Bounds on the magnetization curve of the spin-1 Heisenberg antiferromagnet on a bond-depleted face-centred cubic lattice, J = (1, 2/3, 3/4)

Spins 1 sit on an infinite face-centred cubic lattice with 1/2 of its bonds removed. Its 3D cell has two sites (A1, A2), and A1(1,0,−1) is A1 shifted by (1,0,−1) cells. Each cell's six bonds form three symmetry classes:
class 1, J₁ = 1: A1–A1(1,0,−1), A2–A2(1,0,−1) (making chains)
class 2, J₂ = 2/3: A1–A1(1,0,0), A2–A2(0,0,1) (making chains)
class 3, J₃ = 3/4: A1–A2, A1–A2(0,1,−1) (making chains)
H = Σ J Sᵢ·Sⱼ − h Σ Sᶻᵢ counts each bond once, with ħ = 1. Bound the ground-state energy per site e at every h ≥ 0, and the field h* at which all spins become polarized.

Decimal bounds and ranges are rounded outwards (lower ends down, upper ends up), the cone's coefficient of sin²θ up and its highest h down. Gaps and the trial energy's size come from the rounded bounds.

Let c₁, c₂, c₃ be the mean of ⟨S·S⟩ over each class, and m that of ⟨Sᶻ⟩. Then e = c₁ + (2/3)c₂ + (3/4)c₃ − hm. A piece with total spin T has Tᶻ ≤ T, so any rising line under its levels, plotted against T, is an operator inequality in Tᶻ. Averaged over the piece's symmetry copies, it holds for these means in any state. S₁, S₂, … are a piece's spins as listed, and a sum of spins shares its letter with its quantum number.

The bond A1–A1(1,0,−1) has levels −2, −1, 1 at T = 0, 1, 2, so c₁ ≥ max[−2, 2m − 2, 4m − 3].
The bond A1–A1(1,0,0) likewise gives c₂ ≥ max[−2, 2m − 2, 4m − 3].
The bond A1–A2 likewise gives c₃ ≥ max[−2, 2m − 2, 4m − 3].
(a) On the six-arm star {A1, A2, A1(1,0,0), A1(−1,0,0), A1(1,0,−1), A1(−1,0,1), A2(0,1,−1)}, K = S₂+…+S₇ and T = S₁+K give S₁·K = (1/2)T(T+1) − (1/2)K(K+1) − 1. Its lowest level for each T is −2, −3, −4, −5, −6, −7, −1, 6 at T = 0, 1, 2, 3, 4, 5, 6, 7, and Tᶻ averages to 7m. So
  2c₁ + 2c₂ + 2c₃ ≥ max[−7, 42m − 37, 49m − 43].
(b) On the square {A1, A2(−1,1,0), A1(−1,0,1), A2(0,1,−1)} (opposite corners first), K = S₁+S₂, L = S₃+S₄ and T = K+L give K·L = (1/2)T(T+1) − (1/2)L(L+1) − (1/2)K(K+1). Its lowest level for each T is −6, −5, −3, 0, 4 at T = 0, 1, 2, 3, 4, and Tᶻ averages to 4m. So
  2c₁ + 2c₃ ≥ max[−6, 4m − 6, 8m − 7, 12m − 9, 16m − 12].
(c) The square {A1, A1(0,0,1), A1(1,0,0), A1(−1,0,1)} (opposite corners first) has the levels of (b), and Tᶻ averages to 4m. So
  2c₁ + 2c₂ ≥ max[−6, 4m − 6, 8m − 7, 12m − 9, 16m − 12].

Minimizing e under these, with c₁ ≤ 1, c₂ ≤ 1, c₃ ≤ 1 and |m| ≤ 1, gives a broken line:
h | optimal c₁, c₂, c₃ | optimal m | e ≥
0 to 2/3 | −2, −1/2, −1 | 0 | −37/12
2/3 to 7/3 | −3/2, −1, −1 | 1/4 | −35/12 − (1/4)h
7/3 to 29/6 | −5/6, −4/3, −4/3 | 1/3 | −49/18 − (1/3)h
29/6 to 23/3 | −1/2, −1, −1 | 1/2 | −23/12 − (1/2)h
23/3 to 29/3 | 0, 0, 0 | 3/4 | −(3/4)h
above 29/3 | 1, 1, 1 | 1 | 29/12 − h
As e is concave in h, and its slope is at least −1, only the corners need proof, each by a positive combination of the inequalities. For example:
  h = 0: e = (1/4)c₁ + (2/3)(c₁ + c₂ + c₃) + (1/12)(c₁ + c₃) ≥ −1/2 − 7/3 − 1/4 = −37/12
  h = 29/6: e = (5/12)(c₂ − 2m) + (3/4)(c₁ + c₃ − 4m) + (1/4)(c₁ + c₂ − 4m) ≥ −5/6 − 21/8 − 7/8 = −13/3
  h = 29/3: e = (c₁ − 4m) + (2/3)(c₂ − 4m) + (3/4)(c₃ − 4m) ≥ −3 − 2 − 9/4 = −29/4

Trial states give upper bounds. In the cone state the spins have azimuth 0° at A1, 180° at A2, advancing by 90°, 255° and 255° per cell along the axes, and one polar angle θ. So e ≤ −1.8021 sin²θ + (29/12) cos²θ − h cos θ, which is least at cos θ ≈ 0.1185 h, up to 1.
State 1 has all spins up: c₁ = 1, c₂ = 1, c₃ = 1 and m = 1, so e ≤ 29/12 − h.

The pieces are added one at a time below. Gaps are relative to 1.802, the size of the trial energy at h = 0. The last column is what the inequalities allow once e is at most the trial energy, before that is rounded.
h | e ≥ from bonds | with (a) | with (b) | with (c) | e ≤ | gap | m over its saturated value
0 | −4.834 | −3.167 | −3.084 | −3.084 | −1.802 (cone) | 71% | ≤ 0.52
2 | −4.834 | −3.653 | −3.514 | −3.417 | −2.039 (cone) | 76% | ≤ 0.66
4 | −4.834 | −4.487 | −4.181 | −4.056 | −2.750 (cone) | 72% | ≤ 0.80
6 | −5.417 | −5.417 | −5.042 | −4.917 | −3.935 (cone) | 54% | 0.15 to 0.91
8 | −6.417 | −6.417 | −6.042 | −6.000 | −5.594 (cone) | 23% | 0.39 to 1.00

Above h = 29/3 the lower bound equals the polarized state's energy, so h* ≤ 29/3. The cone is lower than that state up to h = 8.437. Small tilts εu, with u = 2, −1 on A1, A2 and reversed with each step along the first axis, do better. As Σ(uᵢ − uⱼ)² is 20, 16 and 18 by class, they change a cell's energy by ε²/2 times hΣSᵢuᵢ² − ΣJSᵢSⱼ(uᵢ − uⱼ)² = 5h − 265/6, which is negative for h < 53/6. So 8.833 ≤ h* ≤ 9.667.